Saturation field of competing exchange on the star lattice, J = (1, −3)

Spins 1/2 sit on the infinite star lattice (3.12²). Its 2D cell has six sites (A1 to A6), and A6(0,−1) is A6 shifted by (0,−1) cells. Each cell's nine bonds form two symmetry classes:
class 1, J₁ = 1: A1–A2, A1–A3, A2–A3, A4–A5, A4–A6, A5–A6 (making triangles)
class 2, J₂ = −3: A1–A6(0,−1), A2–A4, A3–A5(−1,0) (making dimers)
H = Σ J Sᵢ·Sⱼ − h Σ Sᶻᵢ counts each bond once, with ħ = 1. Bound h*, the least h at which the fully polarized state is a ground state.

Bounds are rounded outwards (lower ones down, upper ones up), and a tiny safety margin can shift even round values. Gaps come from the printed bounds.

Let p₁, p₂ average the singlet projector Π = 1/4 − S·S by class, and n average ν = 1/2 − Sᶻ. A cell's energy exceeds the polarized state's by −6p₁ + 9p₂ + 6hn. Since 0 ≤ Πᵢⱼ ≤ νᵢ + νⱼ, and the antiferromagnetic couplings sum to 2 at A1, h* ≤ 2.

Give a magnon, or one flipped spin, the amplitudes u = 0, 1, −1, 1, −1, 0 on A1, A2, A3, A4, A5, A6 in every cell. A bond's Π is then (Δu)²/2, and by class Σ(Δu)² is 4 × 1² + 2 × 2² = 12 and 0. So h* ≥ 12/(2 × 4) = 3/2 = 1.5.

A search for compact bound states of two, three or four magnons found none that beats one magnon.

Spread the coefficients of −6p₁ + 9p₂ + 6hn over a cluster to make an operator W, perhaps with added terms whose weights cancel over equivalent places. If W ≥ 0, then summing its symmetry copies shows that no state lies below the polarized one, so h* ≤ h. Here is one of 6 clusters tried with tuned weights, the best trade-off of bound and simplicity in its size range:
I, A1 with its three neighbours: A1, A6(0,−1), A2, A3
The table has the best h at which a search by Newton's method certified each, to 0.001, with the number of free weights in brackets.
cluster | sites | equal weights | tuned weights | added pair terms | added three-site terms | gap relative to 1.500 | seconds
I | 4 | 2.001 | 1.501 (3) | 1.501 (5) | 1.501 (6) | 0.067% | 0.2

At h = 1.51, number the sites of I from 1 to 4 and share out these weights evenly:
Π, class 1, total −6: −4 over 1–3, 1–4; −2 over 3–4
Π, class 2, total 9: 9 over 1–2
ν, total 9.06: 3 over 1; 0 over 2; 6.06 over 3, 4
With 1 to 4 flipped spins, W's lowest levels are 0.0059, 0.46, 3.0, 9.1. Interval Cholesky factorization proves W ≥ 0.0059 outside the polarized state, where it vanishes, so h* ≤ 1.51. The table's 1.501 comes from a separate certificate at that h, with the weights tuned to seven decimals.

The best upper bound is the table's entry for I with tuned weights, whose certificate isn't printed. So 1.500 ≤ h* ≤ 1.501. The two sides are only 0.001 apart.